Band bottom of a rectangular array of quantum dots with plane group pg

A particle in the infinite continuum has H = −∇²/(4π²) + V. The cell is spanned by perpendicular vectors of lengths 1 and 1.5. With centres in fractional coordinates, V = −10 in discs of radius 0.21 centred at (1/4, 0.65) and (3/4, 0.15); V = −20 in discs of radius 0.16 centred at (0.3, 0) and (0.7, 1/2); and V = 0 elsewhere. Bound its least energy E₀.

Bounds are rounded outwards (lower ones down, upper ones up), and each term in a sum's upper bound is rounded up. Percentage widths come from the printed numbers.

The discs fill f = 2×π×0.21²/1.5 ≈ 0.1847 and 2×π×0.16²/1.5 ≈ 0.10723 of the cell. So ⟨V⟩ ≈ −3.992, its variance is σ² ≈ 45.43, and −20 ≤ E₀ ≤ −3.99. Wave vectors are listed in the reciprocal basis, so exp(2πi G·r) is periodic for integers G = (h, j), and |G|² = h² + (4/9)j². The ground state is periodic, and every wave but the constant has kinetic energy t = |G|² ≥ 4/9. Temple's bound fails, since 4/9 − 20 doesn't exceed ⟨V⟩. Capping all those t at 4/9 lowers H to 4/9 + V minus 4/9 times the projector on the constant. So E is a lower bound if 4/9 + V − E is positive, with harmonic mean at least 4/9. At E = −19.61 that mean is 1/(0.1847/(4/9 + 9.61) + 0.10723/(4/9 − 0.39) + 0.70807/(4/9 + 19.61)) ≈ 0.494.

The Fourier coefficients are V(G) = Σ V f F S, where F = 2J₁(x)/x at x = 2π|G| × radius, and S is the mean of exp(−2πi G·r) over the centres. Let w sum |V(G)|² over a set of equivalent G, so that by Parseval the w total σ². Among the first shells, it vanishes for (0, 1) and (0, 3). Off the constant, H ≥ t − 20, so by the Schur complement any E below −176/9 with Σ w/(t − 20 − E) ≤ ⟨V⟩ − E is a lower bound. Try E = −20.03, with F and w calculated from unrounded values:

G | count | t | x | F | S | w | w/(t + 0.03) ≤
(1, 0) | 2 | 1 | 1.32, 1.01 | 0.798, 0.879 | 0, −0.309 | 0.6785 | 0.659
(1, 1) | 4 | 13/9 | 1.59, 1.21 | 0.717, 0.828 | 0.809 + 0.588i, −0.951i | 7.9116 | 5.366
(0, 2) | 2 | 16/9 | 1.76, 1.34 | 0.660, 0.792 | −0.309 − 0.951i, 1 | 6.178 | 3.418
(1, 2) | 4 | 25/9 | 2.20, 1.68 | 0.506, 0.688 | 0, −0.309 | 0.83115 | 0.297
(2, 0) | 2 | 4 | 2.64, 2.01 | 0.348, 0.573 | −1, −0.809 | 5.365 | 1.332
(2, 1) | 4 | 40/9 | 2.78, 2.12 | 0.299, 0.534 | 0, 0.588i | 1.815 | 0.406

The remaining 22.651, or 50% of σ², has t ≥ 5 and adds at most 4.504. The total, 15.982, is under ⟨V⟩ − E ≥ 16.038, so E₀ ≥ −20.03, which is worse than −19.61, and even than min V.

Now keep all waves below t = Λ, and write [g] for a function's matrix in them. Schur's bound subtracts ([V²] − [V]²)/(Λ − 20 − E) from [V]. Capping the kinetic energy at Λ replaces [V] by [1/(Λ + V − E)]⁻¹ − Λ + E, since a positive g is at least [1/g]⁻¹. Either way, E is a lower bound if t plus that matrix has no eigenvalue below E.

waves | Λ | Ritz (upper) | Schur | capped | width/(⟨V⟩ − E₀) | time
1 | 4/9 | −3.99 | −22.07 | −19.61 | 128% | 6 ms
9 | 16/9 | −7.44 | −23.80 | −18.63 | 92% | 9 ms
27 | 52/9 | −13.39 | −22.08 | −17.17 | 31% | 13 ms
65 | 136/9 | −15.97 | −17.23 | −16.53 | 4.6% | 24 ms
199 | 388/9 | −16.18 | −16.35 | −16.30 | 0.98% | 0.2 s
599 | 128 | −16.210 | −16.241 | −16.238 | 0.23% | 3.4 s

So −16.238 ≤ E₀ ≤ −16.210. The table's percentages take ⟨V⟩ − E₀ as 12.218. From 65 waves on, the width falls about as Λ^−1.4. The Ritz state has kinetic energy 3.0, and 0.00088% and 96% of its weight in the two sets of discs, which fill 18% and 11%.

Second-order perturbation theory has Σw/t ≈ 0.679 + 5.477 + 3.475 + 0.299 + 1.341 + 0.408, plus at most 4.531. Its energy, in [−20.21, −15.67], isn't placed on either side of E₀ by these bounds.

At other strengths:

V scaled by | ⟨V⟩ | capped, one wave | E₀ from 199 waves
−1 | 3.99 | 0.12 | [0.729, 0.744]
0.25 | −1.00 | −4.61 | [−2.485, −2.468]
1 | −3.99 | −19.61 | [−16.30, −16.18]
4 | −15.97 | −79.61 | [−75.64, −75.16]